Closing an energy window from both sides: 7 electrons in 7 orbitals of H₃C···CH₃···SiH₃ with C1 1.56 Å from C5 and 4.05 Å from Si

The reacting complex H₃C···CH₃···SiH₃, with C1 1.56 Å from C5 and 4.05 Å from Si, in a straight line. Bond lengths in Å: Si–H10, Si–H12 1.46. We keep 7 electrons in 7 delocalized ROHF/cc-pVDZ orbitals of the doublet, named by their main parts, and freeze the other 28. Filled in the mean field: 1 = σ(C1–C5), 2 = σ(Si–H10) + σ(Si–H12), 3 = σ(Si–H10) − σ(Si–H12). Half filled: 4 = sp(Si). Empty: 5 = σ*(Si–H10) − σ*(Si–H12), 6 = σ*(Si–H10) + σ*(Si–H12), 7 = σ*(C1–C5).

H = Σ h_pq E_pq + ½ Σ (pq|rs)(E_pq E_rs − δ_qr E_ps), where E_pq = a_p†a_q + b_p†b_q, and a and b annihilate up and down electrons. Our bounds are for this finite model, defined by these rounded integrals, with h_pq = h_qp, (pq|rs) = (qp|rs) = (rs|pq) and all others zero. Repulsion integrals under 6 were replaced by their mean field. All energies are in millihartree.
h11 = −1880, h22 = −2274, h33 = −2092, h44 = −1780, h55 = −1500, h66 = −1591, h77 = −1025, h12 = 30, h14 = −5, h17 = −57, h24 = −27, h26 = −87, h35 = 11, h46 = −50, h47 = −9, h67 = 9
(11|11) = 671, (11|22) = 106, (11|33) = 102, (11|44) = 130, (11|55) = 109, (11|66) = 103, (11|77) = 609, (22|22) = 441, (22|33) = 421, (22|44) = 313, (22|55) = 366, (22|66) = 421, (22|77) = 106, (33|33) = 423, (33|44) = 298, (33|55) = 371, (33|66) = 402, (33|77) = 103, (44|44) = 416, (44|55) = 329, (44|66) = 305, (44|77) = 133, (55|55) = 377, (55|66) = 360, (55|77) = 110, (66|66) = 425, (66|77) = 104, (77|77) = 605
(17|17) = 149, (23|23) = 156, (24|24) = 31, (25|25) = 42, (26|26) = 72, (34|34) = 15, (35|35) = 66, (36|36) = 70, (45|45) = 34, (46|46) = 20, (56|56) = 69
(11|12) = 40, (11|14) = 15, (11|24) = 10, (11|35) = 6, (11|47) = −10, (11|67) = 16, (22|12) = −23, (22|17) = 10, (22|24) = −18, (22|26) = 14, (22|35) = −32, (22|46) = 19, (22|47) = 8, (22|67) = −11, (33|12) = −22, (33|17) = 10, (33|24) = −20, (33|26) = −19, (33|35) = −39, (33|46) = 22, (33|47) = 7, (33|67) = −10, (44|12) = −14, (44|14) = −10, (44|17) = 17, (44|24) = 43, (44|26) = 35, (44|35) = 39, (44|47) = 9, (55|12) = −18, (55|17) = 12, (55|26) = −9, (55|46) = 11, (55|47) = 8, (55|67) = −8, (66|12) = −22, (66|17) = 10, (66|24) = −22, (66|26) = 9, (66|35) = −41, (66|46) = 16, (66|47) = 7, (66|67) = −11, (77|12) = 36, (77|14) = 13, (77|24) = 11, (77|35) = 7, (77|47) = −10, (77|67) = 16
(13|23) = −11, (13|56) = −6, (17|27) = 11, (23|25) = −39, (23|34) = −22, (23|36) = −80, (23|45) = 46, (23|56) = 92, (24|26) = 12, (24|35) = 26, (24|46) = 7, (25|34) = 18, (25|36) = 44, (25|56) = −38, (26|35) = 45, (26|46) = −13, (34|36) = 18, (34|56) = −18, (35|46) = −15, (36|45) = −23, (36|56) = −61, (45|56) = 24

We want a narrow window on the energy E of the lowest doublet. Is the lower bound or the trial state more at fault? The variational 2-RDM (two-electron reduced density matrix) lower bound, or bootstrap, is a semidefinite program. Its unknowns are the one- and two-body moments (expectation values), and it minimizes ⟨H⟩ under conditions that the true state meets. The moments that it finds, the minimizer, need not be those of any state. They can be taken real, and averaged over spin rotations and the changes of orbitals' signs that leave H unchanged. For an open shell, averaging over rotations makes the program smaller but the bound weaker. We start with the sum rules ⟨N⟩ = 7, ⟨E_pq N⟩ = 7⟨E_pq⟩ and ⟨S²⟩ = ¾, and with ⟨O†O⟩ ≥ 0 for every O that removes two electrons (the P condition), adds two (Q) or moves one (G). At each step we try further conditions, going on to larger ones, up to a limit, if none gains much. We shortlist them by their results, and from that list keep the cheapest that gains at least two thirds as much as the best. We then try some larger trial states, and take the smallest that would gain more than that condition did. As if full CI were out of reach, we allow at most 666 coefficients.

For orbital 1, say, n1 = E11, m1 = 2 − n1, q1 = n1 − 1, S1 is its spin, and z1, s1 and d1 project on zero, single and double occupation. A configuration lists the number of electrons in each orbital. The upper bound comes from a cheap configuration-interaction (CI) trial state, here CI in the configurations 2221000, 0221002, 2111110, 2201020, 2021020, 2201200, 2021200, 2112100 and 2210110, at −9130.897. Its main configurations, with their weights rounded down, are 2221000 97.6%, 0221002 0.76%, 2111110 0.54%, 2201020 0.31%, 2201200 0.30%, 2021020 0.23%. We start from the minimizer's likeliest configuration, and add others, now and later, in order of their gains in perturbation theory. Numbers are computed in floating point unless they are called proved. Proved bounds are rounded outwards. Unproved energies and gains can be off by 1 in their last digit, as we round them so that they add up. Working uses the printed numbers, an expectation value given without working uses the unrounded moments, and a 0 may be a small number rounded.

Step 1. P, Q and G give −9136.592, which leaves a gap of 5.695. We show a few of the moments, rounded, in units of 10⁻⁴. We mostly pick ones that differ a lot from the trial state's, or that a test below depends on.
moment | meaning | trial state | minimizer
z3 | orbital 3 empty | 62 | 96
m2n6 | holes in orbital 2 times electrons in orbital 6 | 149 | 307
m3n6 | holes in orbital 3 times electrons in orbital 6 | 187 | 307
S1·S4 | spin correlation of σ(C1–C5) and sp(Si) | 0 | −37
S3·S4 | spin correlation of orbital 3 and sp(Si) | 0 | 35
E62² | a pair from orbital 2 to orbital 6 | −959 | −1351
E42E53 | electrons from orbital 2 to sp(Si) and from orbital 3 to orbital 5 | −287 | −833
Against the trial state, the minimizer changes the terms of H that move no electrons by +7.70. Among the others, it saves most on moving a pair from orbital 2 to orbital 6 (−2.83), then two electrons from orbitals 2 and 3 to sp(Si) and orbital 5 (−2.42), then two electrons from orbital 3 and sp(Si) to orbitals 5 and 6 (−1.74).

Erdahl's T1 condition is ⟨O†O + OO†⟩ ≥ 0 for any sum O of products of three annihilators. The three-body terms cancel. T2 is like T1, but for products of a creator followed by two annihilators. The negative eigenvalues of the whole T1 matrix, over spin orbitals, add up to −1371 in those units, with most weight on products of the orbitals 236 (12%), 147 (8%), 345 (7%) and 356 (7%). Those of T2 add up to −5426, led by 5†26 (3%), 3†26 (3%), 4†36 (3%) and 6†36 (3%).

To find the numbered tests, we scan thousands of simple inequalities at the minimizer, and pick a few that it breaks, favouring short ones with a large estimated gain.

(1) The spin of sp(Si) can couple to orbital 3 only while that holds one electron, and S3·S4 is −¾ in a singlet and ¼ in a triplet. So S3·S4 ≤ ¼ s3.
⟨¼ s3 − S3·S4⟩ = ¼(54) − 35 = −21.5, which is impossible. The trial state gives 17.3. Mixing in 21.5/38.8 ≈ 55% of the trial state would repair it, so alone it can close at most that much of the gap.

(2) An odd number of electrons in orbitals 2, 3 and 6 leaves a net spin. With Y = m2 + m3 − n6 − 1 and T = S2 + S3 + S6, Y + 2Tz is odd, so its square is at least 1, and averaging over rotations gives 3Y² + 4T² ≥ 3.
⟨Y²⟩ = ⟨1 − m2 − m3 + 3 n6 + 2 z2 + 2 z3 + 2 d6 + 2 m2m3 − 2 m2n6 − 2 m3n6⟩ = 10000 − 190 − 245 + 3(222) + 2(68) + 2(96) + 2(94) + 2(176) − 2(307) − 2(307) = 9871
⟨T²⟩ = ⟨¾ s2 + ¾ s3 + ¾ s6 + 2 S2·S3 + 2 S2·S6 + 2 S3·S6⟩ = ¾(54) + ¾(54) + ¾(33) + 2(−39) + 2(−3) + 2(−1) = 19.75
⟨3Y² + 4T² − 3⟩ = 3(9871) + 4(19.75) − 30000 = −308, which is impossible. The trial state gives 33.

Three sets in braces give the orbitals for each of O's three factors. Doublet or quartet limits O to that spin. We can ask that a few orbitals have a positive reduced density matrix, with only the electron numbers and spins that the other orbitals can complete. Its higher moments are new unknowns, shared with any other condition on those orbitals.
A condition's cost is its number of Lagrange multipliers: one for an equation or inequality, and r(r + 1)/2 for each spin block with r rows, which makes 3724 for P, Q and G. Its least eigenvalue is that of its matrix at the current minimizer, in the moments' units, with a row for each distinct product of operators. Its gain is the rise in the bound when we add it and solve again. A density matrix has a row for each allowed state. Higher moments are chosen to make the least eigenvalue as large as possible, even where kept conditions share them.
To search for good orbitals for a type of condition, we estimate the gains of many choices, solve with up to three of the most promising, and list the best. Other candidates may just take the orbitals of a numbered test. In all we solve with 8 conditions, and list 5.
condition | cost | least eigenvalue | gain
(1) alone | 1 | – | 0.019
(2) for every choice of orbitals | 35 | – | 0.143
density matrix of {4,5,6} | 105 | −3.1 | 0.398
density matrices of {2,4,6}, {2,5,6} and {4,5,6} | 315 | −3.3 | 0.941
doublet T1 on {2,3,4}{2,3,6}{4,5,6} | 528 | −46 | 2.107
We keep doublet T1 on {2,3,4}{2,3,6}{4,5,6}, and the gap falls to 3.588.

We can also lower the upper bound. The trial state has 15 coefficients, one for each spin-adapted configuration, and we try some with more.
trial state | coefficients | fall in energy
the same CI with 2202010, 2120020, 2022010, 1121002, 2001220, 0111112, 2121010 and 0201022 added | 29 | 1.614
CI with a fixed number of electrons in each group of orbitals (2 in {1,7}, 2 in {2,6}, 2 in {3,5}, 1 in {4}) | 76 | −5.875
CI with at most one singly occupied orbital | 140 | −9.214
multireference CISD (up to two electrons moved from 2221000 or 0221002) | 274 | 1.824
The condition gained more, so the trial state stays.

Step 2.
moment | meaning | trial state | minimizer
d7 | σ*(C1–C5) doubly occupied | 76 | 82
m1m3 | holes in σ(C1–C5) times holes in orbital 3 | 0 | 124
m3n7 | holes in orbital 3 times electrons in σ*(C1–C5) | 0 | 140
S4·S7 | spin correlation of sp(Si) and σ*(C1–C5) | 0 | 34
E42E53 | electrons from orbital 2 to sp(Si) and from orbital 3 to orbital 5 | −287 | −561

The negative eigenvalues of T1 add up to −878, led by 147 (11%), 137 (7%), 246 (5%) and 245 (5%). Those of T2 add up to −3534, led by 4†17 (3%), 7†47 (3%), 3†26 (3%) and 6†35 (3%).

(3) W = S6·S7 − 2 S4·S7 vanishes unless σ*(C1–C5) has an unpaired electron. If only orbital 6 has one too, W ≥ −¾, and if only 4 has, W ≥ −½. If both have, W is −¼ in the quartet and ¼ ± ½√7 in the doublets. So, rounding down, W ≥ −(9/8) s7.
⟨(9/8) s7 + S6·S7 − 2 S4·S7⟩ = (9/8)(0) + 0 − 2(34) = −68, which is impossible. The trial state gives 0.

(4) Let T = S1 + S7, the spin of σ(C1–C5) and σ*(C1–C5), and R = S − T. They must couple to spin ½, so T·S = ½(S² + T² − R²) is 0 if T² = 0, and otherwise has these ranges: T² = ¾, −¼ to ¾; T² = 2, −½ to 1. So T² − T·S ≥ 0.
⟨T·R⟩ = ⟨S1·S2 + S1·S3 + S1·S4 + S1·S5 + S1·S6 + S2·S7 + S3·S7 + S4·S7 + S5·S7 + S6·S7⟩ = −2 + 2 + 0 + 0 + 0 + 0 + 0 + 34 + 0 + 0 = 34
With T·S = T² + T·R, ⟨T² − T·S⟩ = ⟨−T·R⟩ = −34, which is impossible. The trial state gives 0.

Braces limit O to some orbitals.
We solve with 20 conditions, and list 9. From a long list like this one we also drop some at random, but never the best of all.
condition | cost | least eigenvalue | gain
(4) alone | 1 | – | 0.117
(3) alone | 1 | – | 0.030
density matrix of {4,6,7} | 105 | −4.9 | 0.098
density matrices of {2,4,6}, {2,5,6} and {4,5,6} | 315 | −0.72 | 0.080
T2 on {3,4,5,6}†{7}{1,2,5} | 378 | −40 | 0.226
T1 on {2,3,4,5,6} | 875 | −24 | 0.700
T1 on {1,2,3,4,5,6} | 2695 | −27 | 0.848
T1 on {2,3,4,5}{2,5,6,7}{1,2,3,4,6} | 4566 | −45 | 1.052
T2 on {2,3,4,5,6}†{2,5,6}{2,3,4,5,6} | 6600 | −25 | 0.797
The last addition has cut the gain of the density matrices of {2,4,6}, {2,5,6} and {4,5,6} from 0.941 to 0.080. We keep T1 on {1,2,3,4,5,6}, and the gap falls to 2.740.

trial state | coefficients | fall in energy
the same CI with 2202010 and 2120020 added | 17 | 0.856
the same CI with 2202010, 2120020, 2022010 and 1121002 added | 20 | 1.155
CI with at most three singly occupied orbitals | 560 | −6.683
multireference CISD (up to two electrons moved from 2221000, 0221002 or 2111110) | 569 | 2.076
We move to the same CI with 2202010 and 2120020 added, at −9131.753, and the gap falls to 1.884.

Step 3.
moment | meaning | trial state | minimizer
d7 | σ*(C1–C5) doubly occupied | 76 | 81
m1m3 | holes in σ(C1–C5) times holes in orbital 3 | 0 | 93
m3n7 | holes in orbital 3 times electrons in σ*(C1–C5) | 0 | 100
S1·S4 | spin correlation of σ(C1–C5) and sp(Si) | 0 | 13
E71² | a pair from σ(C1–C5) to σ*(C1–C5) | −1720 | −1783
Against the trial state, the minimizer changes the terms of H that move no electrons by +3.75. Among the others, it saves most on moving a pair from σ(C1–C5) to σ*(C1–C5) (−0.94), then a pair from orbital 3 to orbital 5 (−0.66), then a pair from orbital 2 to orbital 6 (−0.64).

The negative eigenvalues of T1 add up to −570, led by 157 (8%), 147 (8%), 137 (7%) and 346 (6%). Those of T2 add up to −2241, led by 4†17 (4%), 7†47 (4%), 7†67 (3%) and 5†67 (3%).

(5) An odd number of electrons in sp(Si) leaves a net spin. With Y = q4 and T = 2 S1 − S4 + 2 S7, Y + 2Tz is odd, so 3Y² + 4T² ≥ 3.
⟨Y²⟩ = ⟨1 − s4⟩ = 10000 − 9960 = 40
⟨T²⟩ = ⟨3 s1 + ¾ s4 + 3 s7 − 4 S1·S4 + 8 S1·S7 − 4 S4·S7⟩ = 3(1) + ¾(9960) + 3(0) − 4(13) + 8(0) − 4(6) = 7397
⟨3Y² + 4T² − 3⟩ = 3(40) + 4(7397) − 30000 = −292, which is impossible. The trial state gives 0.

(6) While sp(Si) holds one electron, the other orbitals have spin 0 or 1, to make ½ in all. Then S4·S = ½(S² + S4² − (S − S4)²) is ¾ or −¼. So S4·S ≤ ¾ s4.
⟨S4·S⟩ = ⟨¾ s4 + S1·S4 + S2·S4 + S3·S4 + S4·S5 + S4·S6 + S4·S7⟩ = ¾(9960) + 13 + (−10) + 3 + (−4) + 0 + 6 = 7478
⟨¾ s4 − S4·S⟩ = ¾(9960) − 7478 = −8, which is impossible. The trial state gives 0.

T2′ extends T2 by letting each of its two squares add its own single annihilators, on any of the same orbitals, to O. Three-positivity is ⟨O†O⟩ ≥ 0 for every O with terms of degree one and three, with the three-body moments as new unknowns.
We solve with 13 conditions, and list 9.
condition | cost | least eigenvalue | gain
(6) alone | 1 | – | 0.028
(5) for every choice of orbitals | 105 | – | 0.068
density matrix of {1,4,7} | 105 | −1.7 | 0.097
density matrices of {1,4,5,7} and {1,4,6,7} | 1886 | −0.74 | 0.221
T1 on {2,3,4,5}{2,5,6,7}{1,2,3,4,6} | 4566 | −23 | 0.229
three-positivity on {1,4,6,7} | 5732 | −25 | 0.192
all of T1 | 6958 | −24 | 0.280
T2 on {3,4,5,6,7}†{1,5,6,7}{2,3,4,6,7} | 19945 | −35 | 0.236
T2′ on {2,3,5,6,7}†{1,2,3,5,6,7}{1,2,3,4,5,6,7} | 37950 | −54 | 0.418
We keep all of T1, and the gap falls to 1.604.

trial state | coefficients | fall in energy
the same CI with 1121002 and 2001220 added | 20 | 0.296
the same CI with 1121002, 2001220, 2022010, 2121010, 0111112, 0201022, 0201202 and 0021022 added | 31 | 0.893
CISDT (up to three electrons moved from 2221000) | 465 | 0.633
multireference CISD (up to two electrons moved from 2221000, 0221002 or 2111110) | 569 | 1.220
We move to the same CI with 1121002 and 2001220 added, at −9132.049, and the gap falls to 1.308.

Step 4.
moment | meaning | trial state | minimizer
m2 | holes in orbital 2 | 134 | 150
m3 | holes in orbital 3 | 212 | 233
n6n7 | electrons in orbital 6 times electrons in σ*(C1–C5) | 0 | 17
E62 | an electron from orbital 2 to orbital 6 | 0 | 55
E71² | a pair from σ(C1–C5) to σ*(C1–C5) | −1723 | −1777

The whole T1 matrix has hardly any negative part. The negative eigenvalues of T2 add up to −118, led by 7†17 (7%), 6†35 (5%), 3†26 (5%) and 7†77 (4%).

We solve with 5 conditions, and list 4.
condition | cost | least eigenvalue | gain
quartet T1 | 630 | 0 | 0.000
density matrix of {2,4,5,6} | 943 | −0.09 | 0.084
density matrices of {2,4,5,6} and {3,4,5,6} | 1886 | −0.12 | 0.146
T2′ on {2,3,5,6,7}†{1,2,3,5,6,7}{1,2,3,4,5,6,7} | 37950 | −4.5 | 0.169
We keep the density matrices of {2,4,5,6} and {3,4,5,6}, and the gap falls to 1.162.

trial state | coefficients | fall in energy
the same CI with 2022010 and 2121010 added | 23 | 0.266
the same CI with 2022010, 2121010, 0111112, 0201022, 0201202, 0021022, 2211100 and 2110120 added | 35 | 0.680
multireference CISD (up to two electrons moved from 2221000 or 0221002) | 274 | 0.672
multireference CISD (up to two electrons moved from 2221000, 0221002 or 2111110) | 569 | 0.924
We move to the same CI with 2022010 and 2121010 added, at −9132.315, and the gap falls to 0.896.

We stop here, as the conditions' gains have become small next to their total so far.

These four additions cost 12067. Leaving out each addition in turn would lose 0.000, 0.000, 0.192 and 0.146. So T1 on {1,2,3,4,5,6}, for one, could now be dropped. For comparison, with the last trial state, P, Q and G would leave 1.042 with all of T1 at a cost of 6958, or 0.708 with all of T2′ at a cost of 74781.

For the member of the multiplet with Sz = S, which S₊ annihilates, instead of the average over rotations, P, Q and G alone would cost 10675 and leave an energy gap of 1.963.

For the conditions that we kept, the Lagrange multipliers write H as a constant plus terms with nonnegative expectation values (a sum-of-squares certificate, too long to print). Rounding them and the trial state, checking in exact arithmetic and rounding the result outwards proves −9133.212 ≤ E ≤ −9132.314.
Evaluating the certificate in the trial state shows where the remaining gap is, rounded so as to add up: 0.107 in P, 0.122 in Q, 0.351 in G, 0.212 in all of T1 and 0.104 in the density matrices of {2,4,5,6} and {3,4,5,6}. The other conditions have under 0.001 each. Full CI, which is affordable here, gives −9132.979, so 0.664 of the gap is the trial state's own error.